Moment hierarchy for the spin-1/2 Heisenberg model on the rhombus-decorated diamond lattice

Spins 1/2 sit on the infinite diamond lattice with every bond replaced by two paths of two bonds. Its 3D cell has ten sites (A1, A2, B1 to B8), and B7(0,0,−1) is B7 shifted by (0,0,−1) cells. Each cell's 16 bonds are equivalent, with J = 1: A1–B1, A1–B2, A1–B3, A1–B4, A1–B5, A1–B6, A1–B7(0,0,−1), A1–B8(0,1,0), A2–B1, A2–B2, A2–B3(0,−1,0), A2–B4(0,0,1), A2–B5(−1,0,0), A2–B6(−1,0,0), A2–B7, A2–B8.
H = Σ J Sᵢ·Sⱼ counts each bond once, with ħ = 1. Bound the ground-state energy per site, e.

Bounds and proved ranges are rounded outwards (lower ends down, upper ends up), and a tiny safety margin can shift even round values. Gaps and percentages come from the printed numbers.

Let c be the mean of ⟨S·S⟩ over the bonds. Then e = 1.6 c. Squares give a first bound. Their four-spin terms cancel by S×S = iS, and an unbonded pair is given its extreme S·S.
Let S be A1's spin, and L the sum over B1, B2, B3, B4, B5, B6, B7(0,0,−1), B8(0,1,0). For U = −5S − 0.5 L + iS×L and V = 2.5 + S·L,
  0 ≤ U†·U + V² = 25 + 18S·L + L².
On average S·L = 8c and L² ≤ 20, so 144c ≥ −45.
Multiplying by 1/90 gives e ≥ −0.5000.

Any state bounds e from above. These repeat a unit along the given cell vectors, perhaps with commuting or disjoint gates on top, so that interval arithmetic can evaluate them on the infinite lattice.
optimized unit | repeated by | e ≤
ten unentangled spins | (1,0,0) (0,1,0) (0,0,1) | −0.4 + 10⁻⁶
ten spins with 16 commuting gates exp(−iθSᶻSᶻ), one a bond, in local axes | (1,0,0) (0,1,0) (0,0,1) | −0.4878
one 10-site cluster | (1,0,0) (0,1,0) (0,0,1) | −0.4591
one 10-site cluster joined by two 4-site gates | (1,0,0) (0,1,0) (0,0,1) | −0.4916

The matrix ⟨P†Q⟩ over any list of operators is positive semidefinite in every state. A ground state averaged over symmetries keeps its energy, so entries can be equated under translations and 96 point operations, and many vanish or coincide by spin symmetries and time reversal. Optimizing over the remaining entries, or moments, is a semidefinite program, whose dual certificate is verified in interval arithmetic. Lists are centred on A1 and B1, with 1 included, and reach is the sum of an operator's sites' distances from the centre, in bonds. For example, with A1, B1, B2 as sites 0 to 2, the matrix's real part, summed over components, includes
P \ Q | S₀ | S₁ | S₂ | iS₀×S₁ | iS₀×S₂
S₀ | 3/4 | c | c | −c | −c
S₁ | c | 3/4 | ⟨S₁·S₂⟩ | c | 0
S₂ | c | ⟨S₁·S₂⟩ | 3/4 | 0 | c
iS₀×S₁ | −c | c | 0 | 3/8 − (1/2)c | (1/2)⟨S₁·S₂⟩
iS₀×S₂ | −c | 0 | c | (1/2)⟨S₁·S₂⟩ | 3/8 − (1/2)c

rung | operators added (how many at each centre) | moments | e ≥ | relative gap to −0.4916 | seconds
1 | Sᵢ to reach 1 (9+3) | 5 | −1.2001 | 144% | <0.1
2 | Sᵢ to reach 4 (49+58) | 44 | −1.2001 | 144% | <0.1
3 | Sᵢ·Sⱼ on bonds to reach 9 (136+100) | 149 | −0.7447 | 51% | 0.5
4 | Sᵢ×Sⱼ on bonds to reach 7 (64+64) | 258 | −0.5513 | 12% | 0.9
5 | rank-2 SᵢSⱼ on bonds to reach 11 (208+208) | 568 | −0.5513 | 12% | 3
6 | products of spins two steps apart to reach 2 (96+42) | 1124 | −0.4954 | 0.77% | 7
7 | three-spin products to reach 4 (160+64) | 1315 | −0.4937 | 0.43% | 9
8 | Sᵢ·Sⱼ on bonds to reach 11 (208+208); Sᵢ×Sⱼ on bonds to reach 11 (208+208); products of spins two steps apart to reach 4 (240+186); three-spin products to reach 5 (160+232) | 2331 | −0.4935 | 0.39% | 46
Rank 2 is the symmetric traceless part of the tensor product, and pairs two steps apart get all three products. Three-spin products live on connected triples, as Sᵢ(Sⱼ·Sₖ) and Sᵢ·(Sⱼ×Sₖ). The levels of an eight-arm star require 8c ≥ −2.5, but rungs 1, 2, 3, 4 and 5 have −6.001, −6.001, −3.724, −2.757 and −2.757. Rung 6 has −2.477.

Starting from rung 7's −0.4937, each group of operators is either dropped or extended by one shell, and the extensions' gains were used to choose rung 8:
operators | e ≥ if dropped | next reach (how many) | moments | e ≥ if extended
Sᵢ | −0.4943 | 5 (121+76) | 1483 | −0.4937
Sᵢ·Sⱼ on bonds | −0.4938 | 11 (208+208) | 1315 | −0.4937
Sᵢ×Sⱼ on bonds | −0.4986 | 9 (136+100) | 1315 | −0.4937
rank-2 SᵢSⱼ on bonds | −0.4937 | not run | – | –
products of spins two steps apart | −0.4943 | 4 (240+186) | 1790 | −0.4936
three-spin products | −0.4954 | 5 (160+232) | 1856 | −0.4937
Dropping Sᵢ×Sⱼ on bonds costs most, 0.0049 or 233% of that rung's gap. Adding Sᵢ·Sⱼ on bonds gained 0.4554 at first, but only 0.0001 of that is lost by dropping them now.

Rung 8 raises the −0.5000 worked out above to −0.4935, with a separate certificate that isn't printed. So −0.4935 ≤ e ≤ −0.4916. Quantum Monte Carlo on 640 sites at temperature 1/40 gives an uncertified −0.4922 ± 0.0001. Minimizing and maximizing a mean under rung 7 and e ≤ −0.4916 bounds it too.
symmetry-averaged mean | rung 8, uncertified | proved range
S·S on A1–A2 (2 steps) | 0.187 | 0.161 to 0.211
S·S on A1–B7 (3 steps) | −0.197 | −0.221 to −0.173
S·S on A1–A1(1,0,0) (4 steps) | 0.163 | 0.116 to 0.208

At other values of the spin S, rung 7 and a state with commuting gates, its repeating unit and angles chosen afresh for each row, give these bounds, beside the rung's uncertified means, all divided by S²:
S | e/S² ≥ | e/S² ≤ | relative gap | c | S·S on A1–A2
1 | −1.7851 | −1.7678 | 0.98% | −1.12 | 0.86
3/2 | −1.7227 | −1.7101 | 0.74% | −1.08 | 0.90
2 | −1.6917 | −1.6819 | 0.58% | −1.06 | 0.92
5/2 | −1.6732 | −1.6652 | 0.48% | −1.05 | 0.94
3 | −1.6609 | −1.6542 | 0.41% | −1.04 | 0.95